Γ₈⊗t₂ Jahn–Teller model: second level of a sector

An electronic quartet is coupled to three degenerate vibrations aᵢ through Hermitian 4×4 matrices with ΓᵢΓₖ + ΓₖΓᵢ = 2δᵢₖ. Their number of quanta, N = Σaᵢ†aᵢ, has no cut-off, and in units of one quantum
H = N + 0.4ΣᵢΓᵢ(aᵢ + aᵢ†).
Enclose the second-lowest eigenvalue E among the states that H connects to a state with no quanta.

Bounds are rounded outwards (lower ones down, upper ones up). Gaps come from the printed numbers.

With A = ΣΓᵢaᵢ, anticommutation gives AA† + A†A = 2N + 3. So repeated A† generates a chain from N = 0, along which A†A takes the values 0, 3, 2, 5, 4, …. In this chain d(n) = ⟨n|H|n⟩ and β(n) = ⟨n−1|H|n⟩², counting sites from 0.
d(2j) = 2j, β(2j) = 0.16(2j).
d(2j+1) = 2j + 1, β(2j+1) = 0.16(2j+3).
Thus d = 0, 1, 2, 3, 4, 5, 6, 7, … and β = 0, 0.48, 0.32, 0.8, 0.64, 1.12, 0.96, 1.44, ….

For any weight q > 0, a link can lower the energy by at most qψ(n)² + (β/q)ψ(n−1)², by a completed square. So H ≥ diag R, with R(n) = d(n) − q(n) − β(n+1)/q(n+1) and q(0) = 0. For the tail, q(2j) = 0.625(2j) and q(2j+1) = 0.32(2j+3) give
R(2j) = 2j − 0.625(2j) − 0.5 = 0.75j − 0.5,
R(2j+1) = 2j + 1 − 0.32(2j+3) − 0.256 = 1.36j − 0.216.
Beyond site 5, R(n) ≥ R(6) = 1.75 ≥ x = 0.96, so there the pivots of H − x, eliminated inwards by p(n) = d(n) − x − β(n+1)/p(n+1), are at least q(n). From q(6) = 3.75, rounding down:
p(5): 4.04 − 0.96/3.75 → 3.784
p(4): 3.04 − 1.12/3.784 → 2.744
p(3): 2.04 − 0.64/2.744 → 1.806
p(2): 1.04 − 0.8/1.806 → 0.597
p(1): 0.04 − 0.32/0.597 → −0.497
p(0): −0.96 + 0.48/0.497 → 0.005
With one negative pivot, Sylvester's law of inertia allows at most one level below x, so E ≥ 0.96.

Cutting the chain after site 5 can only raise each level (Ritz). At x = 0.963, rounding up:
p(5): 4.037 → 4.037
p(4): 3.037 − 1.12/4.037 → 2.76
p(3): 2.037 − 0.64/2.76 → 1.806
p(2): 1.037 − 0.8/1.806 → 0.595
p(1): 0.037 − 0.32/0.595 → −0.5
p(0): −0.963 + 0.48/0.5 → −0.003
Two are negative, so E < 0.963.

Likewise, with more digits and enough sites to converge, for levels 1 to 3:
level | uncoupled | lower | upper
1 | 0 | −0.3877 | −0.3876
2 | 1 | 0.9616 | 0.9617
3 | 2 | 1.7613 | 1.7614
Levels 2 and 3 stay at least 0.799 apart.

Levels 1 to 3 have the mean spacing D ≈ 1.07. Each row is a separate certificate, whose pivots keep more digits than the worked ones.
last site kept | lower (pivots) | upper (chain cut there) | gap/D | time
1 | 0.25 (tail) | 1.36 | 1.0 | 3 ms
2 | 0.93 | 1.09 | 0.15 | 3 ms
3 | 0.959 | 0.979 | 0.019 | 3 ms
5 | 0.96157 | 0.96171 | 1.3e-4 | 3 ms
6 | 0.961596 | 0.961608 | 1.1e-5 | 3 ms
8 | 0.961602499 | 0.961602513 | 1.3e-8 | 3 ms
(tail): set by the least R further out.

The uncertified eigenvector's largest weights are 38% on site 1, 34% on site 2 and 19% on site 0, with ⟨N⟩ ≈ 1.33.